Weighted clusters for the spin-1 Heisenberg model on the honeycomb lattice

Spins 1 sit on the infinite honeycomb lattice. Its 2D cell has two sites (A1, A2), and A2(−1,0) is A2 shifted by (−1,0) cells. Each cell's three bonds are equivalent, with J = 1: A1–A2, A1–A2(−1,0), A1–A2(0,−1).
H = Σ J Sᵢ·Sⱼ counts each bond once, with ħ = 1. Bound the ground-state energy per site, e.

Bounds are rounded outwards (lower ones down, upper ones up), and a tiny safety margin can shift even round values. Unless stated otherwise, gaps and percentages come from the printed numbers.

Let c be the mean of ⟨S·S⟩ over the bonds. Then e = 1.5 c. Adding angular momenta shows 3c ≥ −4 on a three-arm star (A1, A2, A2(−1,0), A2(0,−1)). Multiplying by 0.5 gives e ≥ −2.0000.

Any state bounds e from above. These repeat a unit along the given cell vectors, perhaps with commuting or disjoint gates on top, so that interval arithmetic can evaluate them on the infinite lattice.
optimized unit | repeated by | e ≤
two unentangled spins | (1,0) (0,1) | −1.5 + 10⁻⁶
two spins with 3 commuting gates exp(−iθSᶻSᶻ), one a bond, in local axes | (1,0) (0,1) | −1.7696
one 10-site cluster | (2,−3) (1,1) | −1.7297
two 10-site clusters joined by four 3-site and two 2-site gates | (3,2) (2,−2) | −1.8165

For Anderson's cluster bound, spread one cell's total coupling, 3 for c, over the matching terms in a cluster, to make an operator W. Averaged over its symmetry copies, ⟨W⟩ = 2e in the ground state, so e ≥ λ/2 for its lowest eigenvalue λ. The weights can be tuned, and other terms added with weights that cancel over equivalent places, since neither changes that average. These are six of 18 clusters tried with tuned weights, each the best trade-off of bound and simplicity in its size range, except III, picked as a weaker contrast:
I, A1 with its three neighbours: A1, A2, A2(−1,0), A2(0,−1)
II, A1 with two of its three neighbours and two further sites: A1, A2(−1,0), A2(0,−1), A1(1,−1), A1(−1,1)
III, a hexagon: A1, A2, A1(1,0), A2(1,−1), A1(1,−1), A2(0,−1)
IV, A1 with two of its three neighbours and four further sites: A1, A2(−1,0), A2(0,−1), A1(1,−1), A1(−1,1), A1(−1,0), A1(0,−1)
V, A1 with its three neighbours and four further sites: A1, A2, A2(−1,0), A2(0,−1), A1(1,−1), A1(−1,1), A1(−1,0), A1(0,−1)
VI, A1 with its three neighbours and six further sites: A1, A2, A2(−1,0), A2(0,−1), A1(1,0), A1(−1,0), A1(0,1), A1(0,−1), A1(1,−1), A1(−1,1)

The table has certified lower bounds on e, with the number of free weights in brackets. The gap is from a row's best bound to the best trial state's energy, relative to that energy's magnitude, 1.8165.
cluster | sites | bonds | equal weights | tuned weights | added pair terms | added four-site terms | gap | seconds
I | 4 | 3 | −2.0001 | none free | none free | none free | 10% | <0.1
II | 5 | 4 | −2.1864 | −2.1549 (1) | −2.1544 (4) | none free | 19% | 0.2
III | 6 | 6 | −2.1544 | none free | none free | none free | 19% | 0.1
IV | 7 | 6 | −1.9724 | −1.9625 (2) | −1.9019 (12) | −1.9017 (19) | 4.7% | 0.6
V | 8 | 7 | −1.9892 | −1.9396 (3) | −1.8845 (20) | −1.8818 (53) | 3.6% | 5
VI | 10 | 9 | −1.9509 | −1.9054 (1) | −1.8802 (8) | not run | 3.5% | 29
On VI, tuned weights close 34% of the gap from −1.9509 and added pair terms 19%. The 4 sites of I beat the 6 of III by 0.1543.

Number the sites of VI from 1 to 10. Each row's terms share its weight evenly.
for | terms | equal weight | mean in a ground state of that W | tuned weight
c | 1–2, 1–3, 1–4 | 1 | −1.120 | 1.7
c | 2–5, 2–7, 3–6, 3–10, 4–8, 4–9 | 2 | −1.391 | 1.3
Equal weights let c be −1.391 on 2–5 but −1.120 on the equivalent 1–2. Tuning gives these two terms the weights 0.22 and 0.57, and both means become −1.270 in a mixture of the tuned W's lowest states. For total Sᶻ = 2, 3, 4, 5, 6, W's lowest levels are −3.8111, −3.8111, −3.8111, −3.2896, −2.6806, and no other sector goes below the least of them. With these rounded weights, interval Cholesky factorization proves W ≥ −3.8111, so e ≥ −1.9056. The table's −1.9054 comes from a separate certificate, with the weights tuned to seven decimals.

That optimum still tells apart operators that the lattice makes equivalent. Added terms equalize the sets (a) and (b) in turn, each the best of up to four tried, using six of the seven further free weights.
set | added terms | mean just before its turn | weight
(a) | S·S on 1–5, 1–6, 1–7, 1–8, 1–9, 1–10 | 0.854 | −0.372
(a) | S·S on 2–3, 2–4, 3–4 | 0.865 | −0.067
(a) | S·S on 5–7, 6–10, 8–9 | 1.000 | 0.424
(a) | S·S on 5–9, 6–8, 7–10 | 0.930 | 0.015
(b) | (S·S)² on 1–5, 1–6, 1–7, 1–8, 1–9, 1–10 | 1.007 | 0.085
(b) | (S·S)² on 2–3, 2–4, 3–4 | 1.007 | −0.042
(b) | (S·S)² on 5–7, 6–10, 8–9 | 1.000 | −0.165
(b) | (S·S)² on 5–9, 6–8, 7–10 | 1.018 | 0.122
The two earlier weights are now 1.656, 1.344. With this rounding, W ≥ −3.7618, so e ≥ −1.8809, a gain of 0.0247. With unrounded weights, the two steps bring 97% and 3% of the gain. The table's −1.8802 comes from a separate certificate, with all eight free weights tuned to seven decimals.

The best lower bound is the table's entry for VI with added pair terms, whose certificate isn't printed. So −1.8802 ≤ e ≤ −1.8165, which is 0.3165 to 0.3802 below the unentangled state's −1.5. Quantum Monte Carlo on 968 sites at temperature 1/20 gives an uncertified −1.8301 ± 0.0003, 79% of the way from the lower bound to the upper.